The magnetization curve of the spin-(1, ½, ½, 1) Heisenberg dimer–plaquette chain

Each cell n ∈ ℤ has spins aₙ, bₙ, cₙ and dₙ of lengths 1, ½, ½ and 1 (ħ = 1), and

H = H₀ − h Sᶻ_total, with H₀ = Σₙ [−aₙ·bₙ − aₙ·cₙ − bₙ·dₙ − cₙ·dₙ + bₙ·cₙ + 1.5 dₙ·aₙ₊₁].

Bound M, the ground state's Sᶻ per cell, for h ≥ 0.

Bounds on energies, M and h are rounded outwards (lower ones down, upper ones up). Widths come from the printed bounds.

Let e(h) be the ground-state energy per cell. At h = 2, the translates of

K = −a₁·b₁ − a₁·c₁ − b₁·d₁ − c₁·d₁ + b₁·c₁ + 1.5 d₁·a₂ + 0.75 aᶻ₁ − 2.75 aᶻ₂ − 2 bᶻ₁ − 2 cᶻ₁ − 2 dᶻ₁

add up to H. The lowest sectors of K begin at −6.564 for total Sᶻ = 1 (22 states), −6.6605 for 2 (13), −6.571 for 3 (5) and −6.25 for 4 (1). So e(2) ≥ −6.661.

Below, L ≤ e comes in the same way from clusters of up to nine spins, with optimized weights. These are separate certificates, which are not printed, and L(2) = −6.562 improves on the bound from K. A matrix-product state with ⟨H₀⟩ ≤ ε and magnetization m (both rounded safely) gives e ≤ U = ε − hm, rounded up. Reversing all spins shows that M ≥ 0 for h > 0. A ground state at h is a trial state at h′, so (h′ − h)M ≤ U(h) − L(h′), and the best h′ on each side gives the last column. A cluster certificate proves M = 3 for h > 2.450.

h | ε | m | U | L | proved M
0 | −4.0301 | 0 | −4.0301 | −4.099 | within ±0.41
0.2 | −4.0001 | 0.2534 | −4.0507 | −4.118 | 0 to 0.71
0.4 | −3.9039 | 0.575 | −4.1339 | −4.194 | 0.08 to 0.97
0.6 | −3.7612 | 0.8615 | −4.2781 | −4.331 | 0.42 to 1.19
0.8 | −3.6412 | 1.0381 | −4.4716 | −4.521 | 0.70 to 1.40
1 | −3.3946 | 1.3121 | −4.7067 | −4.751 | 0.93 to 1.64
1.2 | −3.0823 | 1.5959 | −4.9973 | −5.033 | 1.23 to 1.90
1.4 | −2.6259 | 1.9439 | −5.3473 | −5.377 | 1.57 to 2.03
1.6 | −2.5471 | 2 | −5.7471 | −5.761 | 1.85 to 2.04
1.8 | −2.5471 | 2 | −6.1471 | −6.158 | 1.93 to 2.08
2 | −2.5471 | 2 | −6.5471 | −6.562 | 1.96 to 2.15
2.2 | −1.9694 | 2.2688 | −6.9607 | −6.977 | 2.00 to 2.56
2.4 | −0.8987 | 2.7332 | −7.4583 | −7.471 | 2.40 to 2.96
2.6 | −0.25 | 3 | −8.05 | −8.05 | 3

The trial energy −2.5471 − 2h exceeds L(1.4) by at most 0.0299 and L(2.2) by at most 0.0299, so 2 − 0.0299/(h − 1.4) ≤ M ≤ 2 + 0.0299/(2.2 − h) in between. For 1.7 ≤ h ≤ 1.9, this keeps M within 1.90 to 2.10, where 2 is 2/3 of saturation. The trial state at h = 1.6 has, averaged over n, ⟨aᶻₙ⟩ = 0.539, ⟨bᶻₙ⟩ = 0.461, ⟨cᶻₙ⟩ = 0.461, ⟨dᶻₙ⟩ = 0.539, ⟨aₙ·bₙ⟩ = 0.390, ⟨aₙ·cₙ⟩ = 0.390, ⟨bₙ·dₙ⟩ = 0.390, ⟨cₙ·dₙ⟩ = 0.390, ⟨bₙ·cₙ⟩ = 0.250 and ⟨dₙ·aₙ₊₁⟩ = −0.824.

At h = 1.8, the rows 1.6 and 2 give (−5.761 + 6.1471)/0.2 ≤ M ≤ (−6.1471 + 6.562)/0.2. That interval depends on the cluster (a run of sites in the order a₁, b₁, c₁, d₁, a₂, …) as follows. The row a₁…a₂ beats the −6.661 of K on the same cluster, because K has simple weights in place of the optimal ones.

best of up to three clusters of each length, by the sum of both L | L(1.6) | L(2) | M(1.8) | width, as a part of saturation | time
a₁…a₂ | −5.815 | −6.6 | 1.66 to 2.27 | 20% | 0.06 s
a₁…b₂ | −5.797 | −6.592 | 1.75 to 2.23 | 16% | 0.07 s
a₁…c₂ | −5.779 | −6.584 | 1.84 to 2.19 | 12% | 0.1 s
b₁…a₃ | −5.775 | −6.575 | 1.86 to 2.14 | 9.3% | 0.3 s
first table (up to 9 spins) | −5.761 | −6.562 | 1.93 to 2.08 | 5.0% | 0.9 s

The rounded table can't prove an exactly flat plateau, but it limits how wide one can be. A state of magnetization M has ⟨H₀⟩ ≥ L + hM for every row of the first table. To be a ground state it must lie at or below every trial energy, which is possible only between the fields listed here for chosen values of M.

M | ⟨H₀⟩ ≥ | lowest h | highest h
0 | −4.099 | 0 | (−3.9039 + 4.099)/0.575 ≤ 0.34
1 | −3.721 | (−3.721 + 3.9039)/(1 − 0.575) ≥ 0.43 | (−3.3946 + 3.721)/(1.3121 − 1) ≤ 1.05
2 | −2.558 | (−2.558 + 3.0823)/(2 − 1.5959) ≥ 1.29 | (−1.9694 + 2.558)/(2.2688 − 2) ≤ 2.19